Ground-state bootstrap of a triangle of quartic oscillators

On the whole of ℝ³, with ħ = 1, H = ½(p_x² + p_y² + p_z²) + V and
  V = 0.5(x² + y² + z²) + (x⁴ + y⁴ + z⁴) − (xy + xz) + 3yz − x².
Bound the ground energy E₀ on both sides.

Bounds, including derived ones, are rounded outwards (lower ones down, upper ones up). Widths and growth factors come from the printed numbers, and keep two significant digits.

Expanded, V = x⁴ + y⁴ + z⁴ − 0.5x² − xy − xz + 0.5y² + 3yz + 0.5z². The ground state is invariant under (x, y, z) → (−x, −y, −z) and (y, z) → (z, y). The partial derivatives of V are
  V_x = 4x³ − x − y − z
  V_y = 4y³ − x + y + 3z
  V_z = 4z³ − x + 3y + z
Stationarity, ⟨[H, O]⟩ = 0, gives
  O = xp_x: ⟨p_x²⟩ = 4⟨x⁴⟩ − ⟨x²⟩ − ⟨xy⟩ − ⟨xz⟩
  O = yp_y: ⟨p_y²⟩ = 4⟨y⁴⟩ − ⟨xy⟩ + ⟨y²⟩ + 3⟨yz⟩
  O = xp_y − yp_x: −4⟨x³y⟩ + 4⟨xy³⟩ − ⟨x²⟩ + 2⟨xy⟩ + 3⟨xz⟩ + ⟨y²⟩ + ⟨yz⟩ = 0
  O = xp_z − zp_x: −4⟨x³z⟩ + 4⟨xz³⟩ − ⟨x²⟩ + 3⟨xy⟩ + 2⟨xz⟩ + ⟨yz⟩ + ⟨z²⟩ = 0
So E₀ = ⟨ε⟩, with ε = 3x⁴ + 3y⁴ + 3z⁴ − x² − 2xy − 2xz + y² + 6yz + z².

Every state has ⟨O†O⟩ ≥ 0, and the ground state also has ⟨O†[H, O]⟩ ≥ 0, as O cannot lower its energy. For O = ∂_x + W, with a polynomial W, these are ⟨P⟩ ≥ 0 and ⟨N⟩ ≥ 0, where
  P = xV_x + W² − W_x, N = ½V_xx − 2WV_x + 0.5|∇W|², and likewise in the other variables.

From below:
  O = ∂_x + x − 0.3y − 0.3z: P₁ = 4x⁴ − 1.6xy − 1.6xz + 0.09y² + 0.18yz + 0.09z² − 1
  O = ∂_y − 0.3x + 1.5y + z: P₂ = 4y⁴ + 0.09x² − 1.9xy − 0.6xz + 3.25y² + 6yz + z² − 1.5
  O = ∂_z − 0.3x + y + 1.5z: P₃ = 4z⁴ + 0.09x² − 0.6xy − 1.9xz + y² + 6yz + 3.25z² − 1.5
  ε − 0.5P₁ − 0.5P₂ − 0.5P₃ = x⁴ + y⁴ + z⁴ − 1.09x² + 0.05xy + 0.05xz − 1.17y² − 0.09yz − 1.17z² + 2
This equals 0.88 + vᵀGv, where the positive pivots of G's Gaussian elimination show that it is a sum of squares:
  v = (z², yz, y², xz, xy, x², 1), G = [1, 0, −0.04, 0, −0.019, −0.04, −0.585; 0, 0.08, 0, 0.019, 0.019, 0.036, −0.045; −0.04, 0, 1, −0.019, 0, −0.04, −0.585; 0, 0.019, −0.019, 0.08, −0.036, 0, 0.025; −0.019, 0.019, 0, −0.036, 0.08, 0, 0.025; −0.04, 0.036, −0.04, 0, 0, 1, −0.545; −0.585, −0.045, −0.585, 0.025, 0.025, −0.545, 1.12], pivots ≈ 1.0, 0.080, 1.0, 0.075, 0.053, 0.98, 0.026
Hence E₀ ≥ 0.88.

From above:
  O = ∂_x + 2.9x − 0.1y − 0.1z: N₄ = −23.2x⁴ + 0.8x³y + 0.8x³z + 11.8x² + 5.6xy + 5.6xz − 0.2y² − 0.4yz − 0.2z² + 3.715
  O = ∂_y − 0.1x + 3.1y + 0.3z: N₅ = 0.8xy³ − 24.8y⁴ − 2.4y³z − 0.2x² + 6.4xy + 1.2xz − 0.2y² − 19.2yz − 1.8z² + 5.355
  O = ∂_z − 0.1x + 0.3y + 3.1z: N₆ = 0.8xz³ − 2.4yz³ − 24.8z⁴ − 0.2x² + 1.2xy + 6.4xz − 1.8y² − 19.2yz − 0.2z² + 5.355
  −ε − 0.15N₄ − 0.15N₅ − 0.15N₆ = 0.48x⁴ − 0.12x³y − 0.12x³z − 0.12xy³ − 0.12xz³ + 0.72y⁴ + 0.36y³z + 0.36yz³ + 0.72z⁴ − 0.71x² + 0.02xy + 0.02xz − 0.67y² − 0.18yz − 0.67z² − 2.16375
This equals −2.95 + vᵀGv:
  v = (z², yz, y², xz, xy, x², 1), G = [0.72, 0.18, −0.092, −0.06, 0.0478, −0.043, −0.335; 0.18, 0.184, 0.18, −0.0478, −0.0478, −0.069, −0.09; −0.092, 0.18, 0.72, 0.0478, −0.06, −0.043, −0.335; −0.06, −0.0478, 0.0478, 0.086, 0.069, −0.06, 0.01; 0.0478, −0.0478, −0.06, 0.069, 0.086, −0.06, 0.01; −0.043, −0.069, −0.043, −0.06, −0.06, 0.48, −0.355; −0.335, −0.09, −0.335, 0.01, 0.01, −0.355, 0.78625], pivots ≈ 0.72, 0.14, 0.41, 0.054, 0.0052, 0.31, 0.035
Hence E₀ ≤ 2.95.

Give weight 1 to x, y and z and weight 2 to each momentum. Both conditions, for all O up to a total weight, and stationarity, for products of two such O, form a semidefinite program in the moments. Its least and greatest ⟨H⟩ bound E₀, and its duals are checked exactly. The width between the bounds is relative to the zero-point energy, E₀ − min V ≈ 2.51.

constraints | free moments | lower | upper | width | seconds
⟨V⟩ with position moments only | 13 | −0.5902 | none | — | 0.03
weight 2, without ⟨O†[H, O]⟩ ≥ 0 | 12 | 1.05 | none | — | 0.04
weight 2 (13 operators) | 12 | 1.05 | 2.84 | 0.71 | 0.06
weight 3 (32 operators) | 32 | 1.904 | 2.06 | 0.062 | 0.2
weight 4 (71 operators) | 65 | 1.916883 | 1.9201 | 0.0013 | 1
weight 5 (140 operators) | 129 | 1.91698080 | 1.916992 | 4.5×10⁻⁶ | 8
weight 6 (259 operators) | 225 | 1.91698117 | 1.91698125 | 3.2×10⁻⁸ | 83

Trial states give E₀ ≤ 2.13 (Hartree product) and E₀ ≤ 1.91698119 (24 oscillator states a variable). The bootstrap's upper bound passes the first at weight 3.

With constraints left out at weight 4, each bound's distance from the opposite end of the best interval, [1.91698117, 1.91698119], grows by the factor in brackets:

restriction | lower | upper
momenta appear in no product | 1.894 (×230) | 2.66 (×240)
no product of two momenta | 1.91625 (×7.4) | 1.9211 (×1.3)
no O above weight 2 mixes three variables | 1.91687 (×1.1) | 1.9202 (×1.0)
⟨O†[H, O]⟩ ≥ 0 only to weight 3, stationarity kept | 1.904 (×130) | 2.06 (×46)
no O of weight 4 acts on x | 1.9122 (×49) | 1.969 (×17)

The same constraints bound other means. The further columns are uncertified.

mean of | certified at weight 4 | a loose optimum at weight 2, without ⟨O†[H, O]⟩ ≥ 0 | Hartree product state
x² | [0.3369, 0.3396] | 0.5390 | 0.33
y² | [0.3200, 0.3215] | 0.57 | 0.26
xy | [0.02968, 0.03034] | 0.063 | 0 within 10⁻⁴
yz | [−0.1303, −0.1286] | −0.36 | 0 within 10⁻⁴
x⁴ | [0.2977, 0.2989] | 0.2905 | 0.28
p_x² | [0.7942, 0.7958] | 0.50 | 0.80

The loose optimum has ⟨x⁴⟩/⟨x²⟩² = 1.00, as if |x| took a single value, while the true ratio is in [2.581, 2.634]. The variance of x is at least 0.336, so the dipole sum rule makes its polarizability at least 4 × 0.336² ≥ 0.451. The harmonic approximation min V + ½Σω, with min V ≈ −0.590 and ω ≈ 1.52, 1.95, 3.21, gives 2.75, which is provably too high.